One electron on the bare nuclei of C₂H₄OS (SMILES SC1CO1)

The 8 nuclei of C₂H₄OS are fixed by this idealized Z-matrix, in bohr and degrees:
S1
C2 S1 3.25
C3 C2 2.85 S1 121
O4 C3 2.7 C2 58 S1 100
H5 S1 2.55 C2 97 C3 −65
H6 C2 2.05 S1 115 H5 145
H7 C3 2.05 C2 119 O4 −105
H8 C3 2.05 C2 118 O4 105
One nonrelativistic electron in ℝ³ has H = −½Δ − Σ Zᵢ/rᵢ in atomic units. We enclose the deepest levels of this ion, C₂H₄OS³⁹⁺.

Bounds are rounded outwards (lower ones down, upper ones up). Percentages come from the printed numbers.

Near a nucleus Z, the other 7 attract by Φ + U₁ + U₂ + …, where the multipole Uₗ has the angular mean square (Mₗrˡ)²/(2l+1), so M₁ is the field. Its 1s level should be near e = −Z²/2 − Φ. Distances are shown rounded, but all sums use them unrounded.
S1: Φ = 6/3.25 + 6/5.31 + 8/4.98 + 1/2.55 + 1/4.52 + 1/5.61 + 1/7.09 ≈ 5.515, so e ≈ −133.515. The fields, 0.57 from C2, 0.32 from O4, 0.21 from C3, 0.15 from H5 and 3 more, combine to M₁ = 1.16; M₂ = 0.239 and M₃ = 0.070.

Cutting space into disjoint balls and their exterior, with Neumann conditions, lowers every level. For a nucleus alone in a ball of radius d, the slopes of hydrogen's regular s and p solutions at Zd give floors, in units of Z²: S (d = 1) has its first two levels above −0.501×256 and −0.126×256; O (d = 0.6) has no level under −0.509×64; C (d = 0.7) has no level under −0.522×36; H (d = 0.6) has no level under −2.557. In O4's ball the others attract by at most Σ Z/(distance − 0.6) ≈ 16/4.38 + 6/2.09 + 6/2.1 + 1/4.03 + 1/3.53 + 1/3.46 + 1/3.45, which rounds up to 10.5. The exterior's potential is harmonic, so it is lowest on some ball's surface. For each ball, here are that attraction, the floors under its first two levels, and the floor under the potential on its surface.
ball | others | first | second | surface
S1 | 7.4 | −135.7 | −39.7 | −23.4
C2 | 14.7 | −33.5 | – | −23.3
C3 | 12.3 | −31.1 | – | −20.9
O4 | 10.5 | −43.1 | – | −23.9
H5 (the worst H) | 13.5 | −16.1 | – | −15.2
So at most one level lies under ρ = −43.1, set by O4's first level, and the ground energy is at least −135.7, against −800 for the united atom. The balls tried give no ρ a full hartree above the 1s levels of C and O, so those aren't enclosed.

With that count, Temple's lower bound lies about σ²/(−43.1 − e) under the energy of a trial function with variance σ². A plain 1s has σ² ≈ M₁²/Z² + 9M₂²/2Z⁴ + 45M₃²/Z⁶. The factor 1 + Σ Uₗ(1/(lZ²) + r/((l+1)Z)), over l ≤ L, cancels those multipoles and gains about 9M₁²/4Z⁴ + 15M₂²/2Z⁶ + 525M₃²/8Z⁸.
S1: σ² ≈ 1.16²/256 + 0.239²/14564 + 0.070²/372827 ≈ 0.0053, and with every remainder bounded it is at most 0.0053, costing 0.0053/90.4 = 5.9×10⁻⁵. Polarizing gains 4.6×10⁻⁵ + 2.6×10⁻⁸ + 7.5×10⁻¹¹, and leaves σ² ≤ 4.3×10⁻⁶, 3.0×10⁻⁸, 1.6×10⁻⁸ for L = 1, 2, 3.

Temple's and Ritz's bounds take 80 ms of interval arithmetic. The table has the level's enclosure without polarization, its widths before rounding as L grows, and the best enclosure.
level | near | L=0 | widths at L=1, 2, 3 | best | width/Φ
1 | S1 | [−133.515321, −133.515262] | 5×10⁻⁸, 3×10⁻¹⁰, 2×10⁻¹⁰ | [−133.515308821, −133.515308820] | 2×10⁻⁸%

To more digits S1's e is in [−133.5152626, −133.5152625], so level 1 lies between 4.62×10⁻⁵ and 4.64×10⁻⁵ below it. The balls' −135.7 was 1.6% too low.